Lower bounds from spin-reflection positivity for the Petersen graph in the attractive Hubbard model

The 10 sites have one orbital each, and the 15 bonds are 1–2–3–4–5, 1–5, 1–6, 2–7, 3–8, 4–9, 5–10, 6–8, 6–9, 7–9, 7–10 and 8–10. The Hamiltonian is H = −t Σ hᵢⱼ + U Σ nᵢ↑nᵢ↓, where hᵢⱼ = Σσ (c†ᵢσ cⱼσ + h.c.) hops along a bond. Here t = −1 and U = −2, so energies are in units of |t|.

E(N) is the lowest energy of this finite lattice model with N electrons. We certify E(6) and its even neighbours.

Bounds are rounded outwards (lower ones down, upper ones up), unless marked ≈. Differences and percentages come from the printed numbers, and errors marked < are rounded up.

Every multiplet of 6 electrons has a state with three of each spin. Its amplitudes form a 120×120 matrix W, indexed by the up and down occupations a and b. H acts as L(W) = TW + WT + D∘W, where T is the one-body operator for three spinless fermions, ∘ multiplies entries and D(a, b) = −2a·b. So D is minus a Gram matrix.

Replacing a Hermitian W by |W| can't raise that term and changes no other, so some lowest state has W₀ ⪰ 0 (Lieb). If W ≻ 0 and L(W) ⪰ eW, then E(6) tr(W₀W) = tr(W₀L(W)) ≥ e tr(W₀W). This matrix form of Barta's bound needs only 120×120 factorizations for 14,400 amplitudes. The one-electron levels are −2 (four times), 1 (five times) and 3. W = 1 has L(W) = 2T − 6, so the lowest three give e ≈ 2×(−6.000) − 6 = −18.000. The best determinant found gives −14.15443 and a converged Lanczos vector −14.78244. Errors below are measured from the latter, as shares of the correlation energy between the two, 0.62801.

The matrix exp(−βT) is a number-projected BCS state, and multiplying its entries by exp(−gD), a Gutzwiller factor, keeps it positive. With tr W² = 1 and δ = 10⁻⁷ added to the diagonal, the largest e and the Rayleigh quotient bracket E(6) (a dash is below −100):

β | g = 0 | g = 0.05 | g = 0.1 | g = 0.2 | g = 0.3
0.3 | [−15.76, −12.3] | [−15.9, −11.9] | [−16.1, −11.5] | [−16.3, −10.7] | [−16.5, −10.0]
0.5 | [−15.12, −14.07] | [−15.26, −13.84] | [−15.39, −13.5] | [−15.66, −12.8] | [−16.0, −12.0]
0.7 | [−36, −14.60] | [−15.57, −14.56] | [−15.06, −14.43] | [−15.32, −13.95] | [−15.58, −13.2]
1.5 | [–, −14.46] | [−44, −14.64] | [−22.6, −14.752] | [−15.52, −14.712] | [−15.19, −14.36]
3 | [–, −14.40] | [−57, −14.60] | [−36, −14.726] | [−22.5, −14.730] | [−18.0, −14.42]
10 | [–, −14.40] | [−69, −14.60] | [−38, −14.726] | [−22.7, −14.730] | [−18.1, −14.43]

The best lower bound here, at β = 0.7 and g = 0.1, errs by 44%, and the best upper bound, at β = 1.5 and g = 0.1, by 4.8%. The latter state's own lower bound is worse than that of W = 1. Lanczos vectors grown from W = 1 needn't be positive, so δ is tuned for their lower bounds.

steps | least eigenvalue of W | δ | E(6) ≥ | error | E(6) ≤ | error
4 | −0.01 | 0.1 | −15.47 | 109% | −14.271 | 81%
8 | 2×10⁻⁴ | 0.001 | −14.801 | 3.0% | −14.78230 | 0.022%
12 | 4×10⁻⁴ | 10⁻⁴ | −14.7836 | 0.18% | −14.78244 | <0.002%

After 29 Lanczos steps, W's eigenvalues begin 0.485, 0.485, 0.485, 0.485 and 0.066. With δ = 10⁻⁷ it proves −14.78245 ≤ E(6) ≤ −14.78244, in 0.02 s. Other sectors go the same way.

N | size of W | free electrons | E(N) ≥ | E(N) ≤ | E(N) − E(N − 2)
2 | 10 | −4.000 | −4.9548 | −4.9547 | –
4 | 45 | −8.000 | −9.8828 | −9.8827 | [−4.9281, −4.9279]
6 | 120 | −12.000 | −14.7825 | −14.7824 | [−4.8998, −4.8996]
8 | 210 | −16.000 | −19.6523 | −19.6522 | [−4.8699, −4.8697]
10 | 252 | −14.000 | −20.2934 | −20.2933 | [−0.6412, −0.6410]

So at N = 6 the next pair costs 0.0297 to 0.0301 more than the last, against 0.000 for free electrons.